Energy bounds for the spin-½ XX chain with correlated random bonds

An infinite chain has spins Sₙ of length ½ (ħ = 1). A bond of type A adds 0.5 (SˣₙSˣₙ₊₁ + SʸₙSʸₙ₊₁) to H, and one of type B adds SˣₙSˣₙ₊₁ + SʸₙSʸₙ₊₁. The letters form a Markov chain: A follows A with probability 1/2, and follows B with probability 1. Bound the ground-state energy per site, e.

Bounds are rounded outwards (lower ones down, upper ones up). Gaps and percentages come from the printed numbers.

A and B have frequencies 2/3 and 1/3. Share each term equally among the windows of three spins that hold it. H is the sum of the windows' operators, so e is at least the mean of their lowest levels.

bonds | frequency | operator | lowest level
AA | 1/3 | 0.25 (Sˣ₁Sˣ₂ + Sʸ₁Sʸ₂) + 0.25 (Sˣ₂Sˣ₃ + Sʸ₂Sʸ₃) | −√2/8 ≈ −0.1768
AB | 1/3 | 0.25 (Sˣ₁Sˣ₂ + Sʸ₁Sʸ₂) + 0.5 (Sˣ₂Sˣ₃ + Sʸ₂Sʸ₃) | −√5/8 ≈ −0.2795
BA | 1/3 | 0.5 (Sˣ₁Sˣ₂ + Sʸ₁Sʸ₂) + 0.25 (Sˣ₂Sˣ₃ + Sʸ₂Sʸ₃) | −√5/8 ≈ −0.2795

So e ≥ −0.2453.

On four spins equal shares give −0.2548. Shares may depend on the word, if they still add up along the chain. These optimized and rounded ones do better:

bonds | frequency | operator | lowest level
AAA | 1/6 | 0.1 (Sˣ₁Sˣ₂ + Sʸ₁Sʸ₂) + 0.3 (Sˣ₂Sˣ₃ + Sʸ₂Sʸ₃) + 0.1 (Sˣ₃Sˣ₄ + Sʸ₃Sʸ₄) | −√13/20 ≈ −0.1803
AAB | 1/6 | 0.1 (Sˣ₁Sˣ₂ + Sʸ₁Sʸ₂) + 0.4 (Sˣ₂Sˣ₃ + Sʸ₂Sʸ₃) + 0.5 (Sˣ₃Sˣ₄ + Sʸ₃Sʸ₄) | −√13/10 ≈ −0.3606
ABA | 1/3 | 0 | 0
BAA | 1/6 | 0.5 (Sˣ₁Sˣ₂ + Sʸ₁Sʸ₂) + 0.4 (Sˣ₂Sˣ₃ + Sʸ₂Sʸ₃) + 0.1 (Sˣ₃Sˣ₄ + Sʸ₃Sʸ₄) | −√13/10 ≈ −0.3606
BAB | 1/6 | 0.5 (Sˣ₁Sˣ₂ + Sʸ₁Sʸ₂) + 0.5 (Sˣ₂Sˣ₃ + Sʸ₂Sʸ₃) + 0.5 (Sˣ₃Sˣ₄ + Sʸ₃Sʸ₄) | −√5/4 ≈ −0.5590

So e ≥ −0.2435.

On five spins equal shares give −0.2381. These optimized and rounded ones do better:

bonds | frequency | operator | lowest level
AAAA | 1/12 | 0.1 (Sˣ₁Sˣ₂ + Sʸ₁Sʸ₂) + 0.15 (Sˣ₂Sˣ₃ + Sʸ₂Sʸ₃) + 0.15 (Sˣ₃Sˣ₄ + Sʸ₃Sʸ₄) + 0.1 (Sˣ₄Sˣ₅ + Sʸ₄Sʸ₅) | −(2 + √22)/40 ≈ −0.1673
AAAB | 1/12 | 0.1 (Sˣ₁Sˣ₂ + Sʸ₁Sʸ₂) + 0.2 (Sˣ₂Sˣ₃ + Sʸ₂Sʸ₃) + 0.1 (Sˣ₃Sˣ₄ + Sʸ₃Sʸ₄) + 0.15 (Sˣ₄Sˣ₅ + Sʸ₄Sʸ₅) | −√61/40 ≈ −0.1953
AABA | 1/6 | 0.05 (Sˣ₁Sˣ₂ + Sʸ₁Sʸ₂) + 0.2 (Sˣ₂Sˣ₃ + Sʸ₂Sʸ₃) + 0.35 (Sˣ₃Sˣ₄ + Sʸ₃Sʸ₄) + 0.1 (Sˣ₄Sˣ₅ + Sʸ₄Sʸ₅) | −0.2393
ABAA | 1/6 | 0.1 (Sˣ₁Sˣ₂ + Sʸ₁Sʸ₂) + 0.35 (Sˣ₂Sˣ₃ + Sʸ₂Sʸ₃) + 0.2 (Sˣ₃Sˣ₄ + Sʸ₃Sʸ₄) + 0.05 (Sˣ₄Sˣ₅ + Sʸ₄Sʸ₅) | −0.2393
ABAB | 1/6 | 0.1 (Sˣ₁Sˣ₂ + Sʸ₁Sʸ₂) + 0.4 (Sˣ₂Sˣ₃ + Sʸ₂Sʸ₃) + 0.15 (Sˣ₃Sˣ₄ + Sʸ₃Sʸ₄) + 0.1 (Sˣ₄Sˣ₅ + Sʸ₄Sʸ₅) | −(2 + √77)/40 ≈ −0.2694
BAAA | 1/12 | 0.15 (Sˣ₁Sˣ₂ + Sʸ₁Sʸ₂) + 0.1 (Sˣ₂Sˣ₃ + Sʸ₂Sʸ₃) + 0.2 (Sˣ₃Sˣ₄ + Sʸ₃Sʸ₄) + 0.1 (Sˣ₄Sˣ₅ + Sʸ₄Sʸ₅) | −√61/40 ≈ −0.1953
BAAB | 1/12 | 0.15 (Sˣ₁Sˣ₂ + Sʸ₁Sʸ₂) + 0.15 (Sˣ₂Sˣ₃ + Sʸ₂Sʸ₃) + 0.15 (Sˣ₃Sˣ₄ + Sʸ₃Sʸ₄) + 0.15 (Sˣ₄Sˣ₅ + Sʸ₄Sʸ₅) | −(3 + 3√3)/40 ≈ −0.2049
BABA | 1/6 | 0.1 (Sˣ₁Sˣ₂ + Sʸ₁Sʸ₂) + 0.15 (Sˣ₂Sˣ₃ + Sʸ₂Sʸ₃) + 0.4 (Sˣ₃Sˣ₄ + Sʸ₃Sʸ₄) + 0.1 (Sˣ₄Sˣ₅ + Sʸ₄Sʸ₅) | −(2 + √77)/40 ≈ −0.2694

So e ≥ −0.2332.

From above, cut the chain into blocks in symmetrized ground states, so that cut bonds average to zero. For example, open blocks have ground energies −0.250 for A, −0.500 for B, −0.559 for AAA, −0.791 for AAB, −0.707 for ABA and −1.031 for BAB. Cuts chosen from left to right, each after seeing the bonds of the longest allowed block and the next bond, give e ≤ −0.194 for blocks of up to 2 spins, −0.208 for 4, −0.214 for 6, −0.217 for 8 and −0.218 for 10.

In the optimized lower bounds below, each window may pass to the next any operator on their common spins, which can beat the shares printed above. A gap is the distance to −0.218, as a fraction of |e| ≈ 0.218.

spins | words | equal shares | gap | optimized | gap | time
3 | 3 | −0.2453 | 13% | −0.2453 | 13% | 0.1 s
4 | 5 | −0.2548 | 17% | −0.2435 | 12% | 0.3 s
5 | 8 | −0.2381 | 9.2% | −0.233 | 6.9% | 0.8 s
6 | 13 | −0.242 | 11% | −0.232 | 6.4% | 3 s

Hence −0.232 ≤ e ≤ −0.218. The lower bound comes from the optimized windows of six spins in this table, by a separate certificate that is not printed. As an uncertified estimate, a matrix-product state on a typical sample of 1500 bonds has −0.225 per site, which suggests that roughly 50% of this gap is the upper bound's.